Six impenetrable particles of unequal masses

Point particles of masses 3, 6, 3, 3, 4 and 4 keep that order in a hard box of length 1. H = −Σ(1/mᵢ)∂ᵢ², and ψ vanishes at every contact, so this is a billiard in a 6-simplex. Bound its ground energy E, in units of π².

Bounds are rounded outwards (lower ones down, upper ones up). Percentages come from the printed bounds.

Equal masses m are free fermions with E = 91/m, and adding mass lowers E, so 91/6 ≤ E ≤ 91/3.

Let s₀, …, s₆ be the gaps. Their product φ is positive, and its local energy Hφ/φ, whose minimum is a lower bound (Barta), is 2/(3s₀s₁) + 1/(3s₁s₂) + 2/(3s₂s₃) + 2/(3s₃s₄) + 1/(2s₄s₅) + 1/(2s₅s₆). Apply AM–GM with the weights (8, 3, 6, 6, 5, 7)/35. The resulting monomial is least at s = (8, 11, 9, 12, 11, 12, 7)/70, so π²E ≥ 8×35³/(7⁷·8⁸·9⁹·11²²·12²⁴·18¹⁵·20⁵·24⁸·28⁷)^(1/35), or E ≥ 15.73.

Dropping the kinetic energy of every (k + 1)-th particle turns it into a wall that may stand anywhere. A block between walls costs e/length², and by Hölder the blocks together cost at least (Σ∛e)³. Unequal blocks are triangles and tetrahedra, certified by finite elements. Their e and all cube roots are rounded down.

k | frozen particles | blocks' masses and e | cost
1 | 1, 3, 5 | (6) 1/6; (3) 1/3; (4) 1/4 | (0.550 + 0.693 + 0.629)³ ≥ 6.560
1 | 2, 4, 6 | (3) 1/3; (3) 1/3; (4) 1/4 | (0.693 + 0.693 + 0.629)³ ≥ 8.181
2 | 1, 4 | (6, 3) 1.214; (4, 4) 5/4 | (1.066 + 1.077)³ ≥ 9.841
2 | 2, 5 | (3) 1/3; (3, 3) 5/3; (4) 1/4 | (0.693 + 1.185 + 0.629)³ ≥ 15.75
2 | 3, 6 | (3, 6) 1.214; (3, 4) 1.450 | (1.066 + 1.131)³ ≥ 10.60
3 | 1, 5 | (6, 3, 3) 3.752; (4) 1/4 | (1.553 + 0.629)³ ≥ 10.38
3 | 2, 6 | (3) 1/3; (3, 3, 4) 4.237 | (0.693 + 1.618)³ ≥ 12.34
3 | 3 | (3, 6) 1.214; (3, 4, 4) 3.888 | (1.066 + 1.572)³ ≥ 18.35
3 | 4 | (3, 6, 3) 3.907; (4, 4) 5/4 | (1.575 + 1.077)³ ≥ 18.65

Each particle moves in k of its k + 1 rows, so E ≥ 6.560 + 8.181 ≥ 14.74, E ≥ (9.841 + 15.75 + 10.60)/2 ≥ 18.09 and E ≥ (10.38 + 12.34 + 18.35 + 18.65)/3 ≥ 19.90. From above, try Πsᵃ, with a power a for each gap.

gap | adjacent Σ1/m | a | Σ(1/m)/(2a − 1) | mean s
s₀ | 1/3 | 5/4 | 2/9 | 3.5/27 = 0.130
s₁ | 1/3 + 1/6 = 1/2 | 3/2 | 1/4 | 4/27 = 0.148
s₂ | 1/6 + 1/3 = 1/2 | 3/2 | 1/4 | 4/27 = 0.148
s₃ | 1/3 + 1/3 = 2/3 | 3/2 | 1/3 | 4/27 = 0.148
s₄ | 1/3 + 1/4 = 7/12 | 3/2 | 7/24 | 4/27 = 0.148
s₅ | 1/4 + 1/4 = 1/2 | 3/2 | 1/4 | 4/27 = 0.148
s₆ | 1/4 | 5/4 | 1/6 | 3.5/27 = 0.130

With Σ(2a + 1) = 27 and the fourth column's sum, Dirichlet's integral gives π²E ≤ 26×25×(127/72)/4. A polynomial factor improves on it:

degree | terms | E ≤ | excess over 19.90 | time
0 | 1 | 29.05 | 46% | 3 ms
1 | 7 | 28.71 | 44% | 4 ms
2 | 28 | 26.75 | 34% | 4 ms
3 | 84 | 26.23 | 32% | 9 ms

So 19.90 ≤ E ≤ 26.23, where the lower bound is that of k = 3. The last trial state has the mean gaps (0.126, 0.145, 0.148, 0.162, 0.156, 0.147, 0.116).